Casimir bounds for Mn₈ as a Möbius ladder with 4 rungs

All 8 sites are Mn²⁺ (s = 5/2). H = Σ J Sᵢ·Sⱼ over 12 bonds (model values, cm⁻¹):
J = 6 on 1–2, 1–5, 1–8, 2–3, 2–6, 3–4, 3–7, 4–5, 4–8, 5–6, 6–7, 7–8
Bound E₀, the lowest of its 1,679,616 energies, by splitting H into solvable pieces.

Bounds are rounded outwards (lower ones down, upper ones up). Gaps, the slack and its shares come from the printed numbers.

If H is a sum of pieces, E₀ is at least the sum of their lowest eigenvalues. S(A) sums the spins on the sites A, so S(A)² = Σ s(s+1) + 2Σ Sᵢ·Sⱼ. Two such spins of sizes a and b, coupled to c (written a ⊗ b → c), have S(A)·S(B) = [c(c+1) − a(a+1) − b(b+1)]/2. Images are under the 16 symmetries generated by (1 2)(3 8)(4 7)(5 6) and (1 8 7 6 5 4 3 2).

Minimizing each bond, E₀ ≥ −12×6×(5/2)×(5/2 + 1) = −630. That would need S₁·S(2,5,8) = −3×8.75 = −26.25, below its minimum −21.25.

A star is a site with some of its neighbours. A linear program shares the couplings among stars:
  3 S₁·S(2,5,8) ≥ −3×(5/2)×(15/2 + 1) = −63.75 [8 images]
Pairs in several pieces get their full J: 2×3 = 6 on 1–2, 1–5 (and pairs equivalent by symmetry). So E₀ ≥ −8×63.75 = −510. Bicliques such as S(1,4)·S(5,8) gain nothing.

S(A)², S(B)² and S(A)·S(B) commute, so mixed pieces are solvable too, bonded or not:
  −0.9 S₁·S(3,4,6,7) + 0.275 S(3,4,6,7)² is least at 5/2 ⊗ 4 → 13/2: −0.9×10 + 0.275×20 = −3.5 [8 images]
  2.45 S₁·S(2,5,8) + 0.45 S(2,5,8)² is least at 5/2 ⊗ 13/2 → 4: 2.45×(−18.75) + 0.45×48.75 = −24 [8 images]
  −0.55 S₁·S(4,6) + 0.175 S(4,6)² is least at 5/2 ⊗ 3 → 11/2: −0.55×7.5 + 0.175×12 = −2.025 [8 images]
Pairs in several pieces get their full J: 2×2.45 + 2×0.55 = 6 on 1–2, 1–5; 0.9 + 0.55 + 0.35 − 2×0.9 = 0 on 1–3; 2×0.9 + 2×0.55 − 2×0.55 − 2×0.9 = 0 on 1–4 (and pairs equivalent by symmetry). Subtract the squares' s(s+1) terms, 22.4×8.75 = 196. So E₀ ≥ −8×3.5 − 8×24 − 8×2.025 − 196 = −432.2.

Any state's mean energy bounds E₀ from above. A collinear state with 2, 4, 5, 7 down frustrates 1–8, 4–5 and gives −10×37.5 + 2×37.5 = −300. In a coupled state Sᵢ acts as gᵢS(A) (projection theorem), with g = 1 at first. Joining A to B adds the energy K times the product S(A)·S(B), where K = Σ J gᵢgⱼ over the bonds between them:
  Align S(1,4) to 5: g = 1/2.
  Align S(2,5) to 5: g = 1/2.
  Align S(3,8) to 5: g = 1/2.
  S(3,8) with S₇, 5 ⊗ 5/2 → 5/2: product (8.75 − 30 − 8.75)/2 = −15, K = 2×6×(1/2) = 6, energy −90; g scales by (30 − 15)/8.75 = 12/7 and −5/7.
  S(1,4) with S(3,7,8), 5 ⊗ 5/2 → 5/2: product (8.75 − 30 − 8.75)/2 = −15, K = 3×6×(1/2)×(6/7) = 54/7, energy −810/7; g scales by (30 − 15)/8.75 = 12/7 and −5/7.
  S(1,3,4,7,8) with S(2,5), 5/2 ⊗ 5 → 5/2: product (8.75 − 8.75 − 30)/2 = −15, K = 3×6×(1/2)×(6/7) + 6×(−30/49)×(1/2) = 288/49, energy −4320/49; g scales by (8.75 − 15)/8.75 = −5/7 and 12/7.
  S(1…5,7,8) with S₆, 5/2 ⊗ 5/2 → 0: product (0 − 8.75 − 8.75)/2 = −8.75, K = 2×6×(6/7) + 6×(−125/343) = 2778/343, energy −6945/98.
So E₀ ≤ −90 − 810/7 − 4320/49 − 6945/98 = −35745/98, with S = 0.

method | certified E₀ | relative gap to −420.24
12 bonds | ≥ −630.00 | 50%
+ 32 stars | ≥ −510.00 | 21%
+ 4 bicliques | ≥ −510.00 | 21%
24 pieces as above | ≥ −432.20 | 2.8%
best mixed pieces found (<0.1 s) | ≥ −431.26 | 2.6%
SDP, ⟨O†O⟩ ≥ 0 for O linear in the spins (4 moments, <0.1 s) | ≥ −506.99 | 21%
SDP, O quadratic (42 moments, <0.1 s) | ≥ −426.88 | 1.6%
collinear | ≤ −300.00 | 29%
coupled | ≤ −364.74 | 13%
matrix-product state (80 multiplets kept, S = 0, 0.9 s) | ≤ −420.24 | 0

Uncertified ⟨Sᵢ·Sⱼ⟩, averaged over images, in the matrix-product state (coupled state in brackets): −5.11 (−4.12) on 1–2, −7.29 (−6.96) on 1–5. The last split's slack, −420.24 + 432.2 = 11.96, divides among its pieces by how far their means in that state (from unrounded correlations) exceed their minima:
piece | mean | minimum | share with images
2.45 S₁·S(2,5,8) + 0.45 S(2,5,8)² | −23.216 | −24 | 52%
−0.9 S₁·S(3,4,6,7) + 0.275 S(3,4,6,7)² | −3.08 | −3.5 | 28%
−0.55 S₁·S(4,6) + 0.175 S(4,6)² | −1.736 | −2.025 | 19%
Rounding makes the shares total 99%.